Necessary and sufficient conditions for the well (1 + r²)e^(−r) to bind

In the continuum in three dimensions, H = −∇² − g v(r) (ħ = 1, mass ½), with v(r) = (1 + r²)e^(−r). For angular momenta ℓ = 0, 1, 2, 3, 5, 7 and 10, bound the coupling at which the first bound state appears.

Bounds and their coefficients are rounded outwards (lower bounds down, sufficient couplings up). The table of lower bounds and the errors come from the printed numbers.

With t = ln r and λ = ℓ + ½, a sector binds exactly when some w(t), which stands for √r times the radial function, has ∫(w′² + λ²w²) dt < g∫q w² dt, where q = r²v. Hölder's inequality and the sharp Sobolev inequality on the line then require g^p I(p) ≥ C(2λ)^(2p−1), with I(p) = ∫q^p dt and C = p^p Γ(p)²/((p − 1)^(p−1) Γ(2p)) (Glaser–Martin–Grosse–Thirring). p = 1 is Bargmann's condition.

I(1) = ∫ [(r + r³)e^(−r)] dr = 1 + 6 = 7, so g ≥ 2λ/7
I(5/4) = ∫ r^(3/2) (1 + r²)^(5/4) e^(−5r/4) dr ≈ 9.21575, so g ≥ 0.43625λ^(6/5)
I(3/2) = ∫ r²(1 + r²)^(3/2) e^(−3r/2) dr ≈ 12.4514, so g ≥ 0.47537λ^(4/3)
I(2) = ∫ [(r³ + 2r⁵ + r⁷)e^(−2r)] dr = 3/8 + 15/4 + 315/16 = 381/16 = 23.8125, so g ≥ 0.47325λ^(3/2)
I(3) = ∫ [(r⁵ + 3r⁷ + 3r⁹ + r¹¹)e^(−3r)] dr = 40/243 + 560/243 + 4480/243 + 492800/6561 = 629960/6561 ≈ 96.0159, so g ≥ 0.42169λ^(5/3)
I(4) = ∫ [(r⁷ + 4r⁹ + 6r¹¹ + 4r¹³ + r¹⁵)e^(−4r)] dr = 866109195/2097152 ≈ 412.993, so g ≥ 0.38063λ^(7/4)
I(6) = ∫ [(r¹¹ + 6r¹³ + 15r¹⁵ + 20r¹⁷ + 15r¹⁹ + 6r²¹ + r²³)e^(−6r)] dr ≈ 8361.43, so g ≥ 0.33117λ^(11/6)
p → ∞ is Hardy's bound. q peaks at r ≈ 3.88, where dq/dr = r(2 − r + 4r² − r³)e^(−r) vanishes, and q ≤ 12897/2584 gives g ≥ 0.20035λ².

The resulting lower bounds on g are:
ℓ | p = 1 | 5/4 | 3/2 | 2 | 3 | 4 | 6 | ∞
0 | 0.142 | 0.1898 | 0.1886 | 0.167 | 0.132 | 0.113 | 0.0929 | 0.0500
1 | 0.428 | 0.709 | 0.816 | 0.8694 | 0.828 | 0.773 | 0.696 | 0.450
2 | 0.714 | 1.30 | 1.61 | 1.870 | 1.9418 | 1.891 | 1.77 | 1.25
3 | 1.00 | 1.96 | 2.52 | 3.09 | 3.402 | 3.408 | 3.29 | 2.45
5 | 1.57 | 3.37 | 4.61 | 6.10 | 7.22 | 7.518 | 7.540 | 6.06
7 | 2.14 | 4.89 | 6.97 | 9.72 | 12.1 | 12.93 | 13.314 | 11.2
10 | 3.00 | 7.33 | 10.9 | 16.1 | 21.2 | 23.3 | 24.67 | 22.0

Martin's s-wave condition is g² ∫v dr ∫r²v dr ≥ 1. Here ∫v dr = 1 + 2 = 3 and ∫r²v dr = 2 + 24 = 26, so g ≥ 0.113.

Any trial w gives a sufficient coupling, the left side's integral over the right's. Calogero's has a kink at r = R, and the Sobolev optimizers are smooth.
ℓ = 0: √min(r/R, R/r) with R = 3.6 gives 1/4.6226, or 0.217. √sech(ln(r/3.4)) gives (3π/8)/6.06878, or 0.1942.
ℓ = 1: min(r/R, R/r)^(3/2) with R = 3.7 gives 3/2.6259, or 1.143. sech(3 ln(r/3.6)/2) gives 4/4.57498, or 0.8744.
ℓ = 2: min(r/R, R/r)^(5/2) with R = 3.8 gives 5/1.7852, or 2.81. sech²(5 ln(r/3.6)/4) gives 8/4.092073, or 1.9550.
ℓ = 3: min(r/R, R/r)^(7/2) with R = 3.8 gives 7/1.3380, or 5.24. sech³(7 ln(r/3.7)/6) gives (64/5)/3.72236, or 3.439.
ℓ = 5: min(r/R, R/r)^(11/2) with R = 3.8 gives 11/0.88214, or 12.47. sech⁵(11 ln(r/3.7)/10) gives (512/21)/3.20378, or 7.611.
ℓ = 7: min(r/R, R/r)^(15/2) with R = 3.8 gives 15/0.65494, or 23.0. sech⁵(3 ln(r/3.8)/2) gives (2560/77)/2.49301, or 13.3360.
ℓ = 10: min(r/R, R/r)^(21/2) with R = 4 gives 21/0.47051, or 44.7. sech⁸(21 ln(r/3.8)/16) gives (688128/12155)/2.26759, or 24.9661.

A validated node count gives the true thresholds, and relative errors are measured from the middle of its interval. The table has them for the better upper bound and for the best finite p above. Its last columns share out the latter's loss, unless that is negligible, between the two inequalities, in the true state (uncertified).
ℓ | between | upper bound's error | p | its error | Hölder's share | Sobolev's
0 | 0.19249 and 0.19250 | 0.89% | 5/4 | 1.4% | 72% | 28%
1 | 0.87330 and 0.87331 | 0.13% | 2 | 0.45% | 80% | 20%
2 | 1.95039 and 1.95040 | 0.24% | 3 | 0.44% | 69% | 31%
3 | 3.4260 and 3.4261 | 0.38% | 4 | 0.53% | 61% | 39%
5 | 7.5764 and 7.5765 | 0.46% | 6 | 0.48% | 56% | 44%
7 | 13.32809 and 13.32810 | 0.059% | 6 | 0.11% | 65% | 35%
10 | 24.95976 and 24.95977 | 0.025% | 6 | 1.2% | 54% | 46%